Classical Heisenberg spins on the stuffed kagome lattice, with J₁, J₁′, J₂ and J₂′

The infinite stuffed kagome lattice consists of the integer points (x, y), of type A where x and y are both even and B elsewhere, with metric R² = x² + xy + y². Each site has a classical unit vector S in three dimensions, and H = Σ J Sᵢ·Sⱼ, counting each pair once, with couplings labelled by symmetry class.

class | R² | example | pairs per site
1 | 1 | (0,0) to (1,0), A–B | 3/2
1′ | 1 | (1,0) to (0,1), B–B | 3/2
2 | 3 | (0,0) to (1,1), A–B | 3/2
2′ | 3 | (−1,0) to (0,1), B–B | 3/2

Bound the ground-state energy per site, E₀, for (J₁, J₁′, J₂, J₂′) = (−3, 1, −3, 1), (20, 16, −5, 6), (2, 1, −1, 1) and (−3, 3, 1, 1).

Decimal bounds are rounded outwards (lower ones down, upper ones up). Gaps come from the printed bounds.

The Luttinger–Tisza method relaxes |S| = 1 on every site to ⟨|S|²⟩ = 1 on average. The energy is then a quadratic form in Fourier modes, so E₀ ≥ min λ(k), where λ is the lowest eigenvalue of Λ = ½ Σ J e^(ik·r), summed over the separations r from one sublattice to another. Here k·r = ux + vy, and the sublattices are those of (0,0), (0,1), (1,0) and (1,1). The nonzero upper entries are
Λ₁₂ = J₁ cos v + J₂ cos(2u−v)
Λ₁₃ = J₁ cos u + J₂ cos(u−2v)
Λ₁₄ = J₁ cos(u−v) + J₂ cos(u+v)
Λ₂₃ = J₁′ cos(u−v) + J₂′ cos(u+v)
Λ₂₄ = J₁′ cos u + J₂′ cos(u−2v)
Λ₃₄ = J₁′ cos v + J₂′ cos(2u−v)

Symmetric points of the zone, with some exact eigenvalues, are:
k₁ = (0°, 0°): −J₁′ − J₂′ (×2), and two more
k₂ = (90°, 0°): J₁′ − J₂′, J₁ − J₂, J₂ − J₁, J₂′ − J₁′
k₃ = (−60°, 60°): (J₁′ − 2J₂′)/2 (×2), and two more

For (−3, 1, −3, 1), in terms of each class's mean C = ⟨Sᵢ·Sⱼ⟩, the energy per site is E = −(9/2)C₁ + (3/2)C₁′ − (9/2)C₂ + (3/2)C₂′ ≥ −12. A squared sum of the spins a, b, c, … of a cluster is never negative, and averaging it over the cluster's symmetry images constrains these means. Brackets give the classes of its pairs. Elaborate squares can do better than simple ones, but are listed only where they match the best bound from λ.
On the centred triangle a (1,−1), b (−1,0), c (0,0), d (0,1) [ac, bc, cd in class 1; ab, ad, bd in 2′], ⟨|3c − a − b − d|²⟩ = 12 − 18C₁ + 6C₂′, so L₁ = 2 − 3C₁ + C₂′ ≥ 0.
On the centred triangle a (2,−1), b (0,0), c (1,0), d (1,1) [bc in 1; ac, cd in 1′; ab, bd in 2; ad in 2′], ⟨|3b − a − c − d|²⟩ = 12 − 6C₁ + 4C₁′ − 12C₂ + 2C₂′, so L₂ = 6 − 3C₁ + 2C₁′ − 6C₂ + C₂′ ≥ 0. So E + 6 = (3/4)L₁ + (3/4)L₂ ≥ 0.
In floating point, λ = −8.5830, 0, −2.1458 at the symmetric points. The least found is −8.5830, at k₁. That is weaker than the bound so far. The eigenvector at (0°, 0°) would need |S|² = (2.38, 0.54, 0.54, 0.54) on the sublattices.
Lyons and Kaplan fix ⟨|S|²⟩ on each type of site, so a shift of Λ’s diagonal that sums to zero costs unit spins nothing. Adding 12 on A and −4 on B lifts the least λ to −6, at k₁.
Collinear spins at azimuth k·r + φ on the site at r (one φ for each sublattice), with k = (0°, 0°), φ = (0°, 0°, 0°, 0°), all at polar angle 90° (as whenever none is given), have C = (1, 1, 1, 1) and E = −6. So E₀ = −6. Relative to the size of the upper bound, the gaps were 100% (bonds) and 0 (squares).

For (20, 16, −5, 6), E = 30C₁ + 24C₁′ − (15/2)C₂ + 9C₂′ ≥ −141/2.
On (0,0), (1,0), (0,1) [ab, ac in 1; bc in 1′], L₃ = ⟨|a + b + c|²⟩ = 3 + 4C₁ + 2C₁′ ≥ 0.
On (1,0), (0,1), (1,1) [all pairs in class 1′], ⟨|a + b + c|²⟩ = 3 + 6C₁′, so L₄ = 1 + 2C₁′ ≥ 0.
On (2,0), (0,1), (1,2) [ab, ac in 2; bc in 2′], ⟨|2a − b − c|²⟩ = 6 − 8C₂ + 2C₂′, so L₅ = 3 − 4C₂ + C₂′ ≥ 0.
On the rhombus a (0,0), b (1,0), c (−1,1), d (0,1) [ab, ac, ad in 1; bd, cd in 1′; bc in 2′], ⟨|a + b + c + d|²⟩ = 4 + 6C₁ + 4C₁′ + 2C₂′, so L₆ = 2 + 3C₁ + 2C₁′ + C₂′ ≥ 0. So E + 465/16 = (69/32)L₃ + (87/32)L₄ + (15/8)L₅ + (57/8)L₆ ≥ 0.
Here λ = −22, −25, −28.0576 at the symmetric points. The least found is −28.0576, at k₃. A grid of N steps along each reciprocal period misses at most B(2π/N)²/8, where B sums bounds on Λ's second derivatives in those phases. With B = 71/2, the grids N = 8, 64, 8192 (refined only where needed, in interval arithmetic) have the least λ = −27.6507, −28.0508, −28.0576, and so prove E₀ ≥ −30.4, −28.094, −28.0577. The eigenvector at (60°, −60°) would need |S|² = (1.846, 0.718, 0.718, 0.718) on the sublattices.
Adding 93/8 on A and −31/8 on B lifts the least λ to −207/8, at k₁ and k₃. With B = 71/2, the grid N = 8192 has the least λ = −207/8, and so proves E₀ ≥ −25.8751. The eigenvector at (60°, −60°) would need |S|² = (1.30, 0.90, 0.90, 0.90) on the sublattices.
Coplanar spins with k = (60°, −60°), φ = (0°, 180°, 180°, 0°) have C = (−1/2, −1/2, 1, 1) and E = −51/2. Noncoplanar spins with k = (61.3°, −57.4°), φ = (0°, 180°, 180°, 0°) and polar angles (90°, 90°, 122.8°, 57.2°) have C = (−0.44870, −0.49381, 0.89241, 0.69678) and E ≤ −25.7344. So −25.8751 ≤ E₀ ≤ −25.7344. The gaps were 174% (bonds), 13% (squares), 9.0% (Luttinger–Tisza) and 0.55% (Lyons–Kaplan).

For (2, 1, −1, 1), E = 3C₁ + (3/2)C₁′ − (3/2)C₂ + (3/2)C₂′ ≥ −15/2.
On the sites of L₂, L₇ = ⟨|2b + c − a − d|²⟩ = 7 + 4C₁ − 4C₁′ − 8C₂ + 2C₂′ ≥ 0.
On the sites of L₅, L₈ = ⟨|b + c − a|²⟩ = 3 − 4C₂ + 2C₂′ ≥ 0. So E + 3 = (9/10)L₆ + (3/40)L₇ + (9/40)L₈ ≥ 0.
Here λ = −2, −3, −3 at the symmetric points. The least found is −3, at k₂ and k₃. The eigenvector at (90°, 0°) would need |S|² = (2, 2, 0, 0) on the sublattices.
Adding 15/8 on A and −5/8 on B lifts the least λ to −21/8, at k₁ and k₂. With B = 5, the grid N = 8192 has the least λ = −21/8, and so proves E₀ ≥ −2.6251, in 0.1 s.
Coplanar spins with k = (−60°, 60°), φ = (0°, 180°, 180°, 0°) have C = (−1/2, −1/2, 1, 1) and E = −9/4. Noncoplanar spins with k = (−28.5°, 75.7°), φ = (180°, 0°, 0°, 180°) and polar angles (90°, 159.6°, 90°, 20.4°) have C = (−0.35014, −0.38563, 0.49107, −0.09459) and E ≤ −2.5073. Noncoplanar spins, optimized in the 16-site cell with periods (4,0), (0,4) (directions not listed), have C = (−0.50000979, −0.12498528, 0.50000980, −0.12498528) and E ≤ −2.6249. So −2.6251 ≤ E₀ ≤ −2.6249. The gaps were 186% (bonds), 14% (squares) and 0.0076% (Lyons–Kaplan, all from the grid and rounding).

For (−3, 3, 1, 1), E = −(9/2)C₁ + (9/2)C₁′ + (3/2)C₂ + (3/2)C₂′ ≥ −12.
On the sites of L₃, L₉ = ⟨|b + c − a|²⟩ = 3 − 4C₁ + 2C₁′ ≥ 0.
On the sites of L₅, ⟨|2a + b + c|²⟩ = 6 + 8C₂ + 2C₂′, so L₁₀ = 3 + 4C₂ + C₂′ ≥ 0.
On the sites of L₆, ⟨|b + c + d − a|²⟩ = 4 − 6C₁ + 4C₁′ + 2C₂′, so L₁₁ = 2 − 3C₁ + 2C₁′ + C₂′ ≥ 0. So E + 81/16 = (27/32)L₄ + (9/32)L₉ + (3/8)L₁₀ + (9/8)L₁₁ ≥ 0.
Here λ = −4, −4, −4.8589 at the symmetric points. The least found is −4.8589, at k₃. With B = 6, the grids N = 8, 64, 8192 have the least λ = −4.7639, −4.8574, −4.858899, and so prove E₀ ≥ −5.23, −4.8647, −4.8589. The eigenvector at (60°, −60°) would need |S|² = (1.771, 0.743, 0.743, 0.743) on the sublattices.
Adding 27/16 on A and −9/16 on B lifts the least λ to −4.5625, at k₁ and k₃. With B = 6, the grid N = 8192 has the least λ = −4.5625, and so proves E₀ ≥ −4.5626.
Coplanar spins with k = (60°, −60°), φ = (0°, 0°, 0°, 180°) have C = (1/2, −1/2, −1, 1) and E = −9/2. Noncoplanar spins with k = (−60.4°, 59.2°), φ = (0°, 0°, 0°, 180°) and polar angles (90°, 90°, 58.8°, 121.2°) have C = (0.4523, −0.4960, −0.9035, 0.7245) and E ≤ −4.5358. So −4.5626 ≤ E₀ ≤ −4.5358. The gaps were 165% (bonds), 12% (squares), 7.1% (Luttinger–Tisza) and 0.59% (Lyons–Kaplan).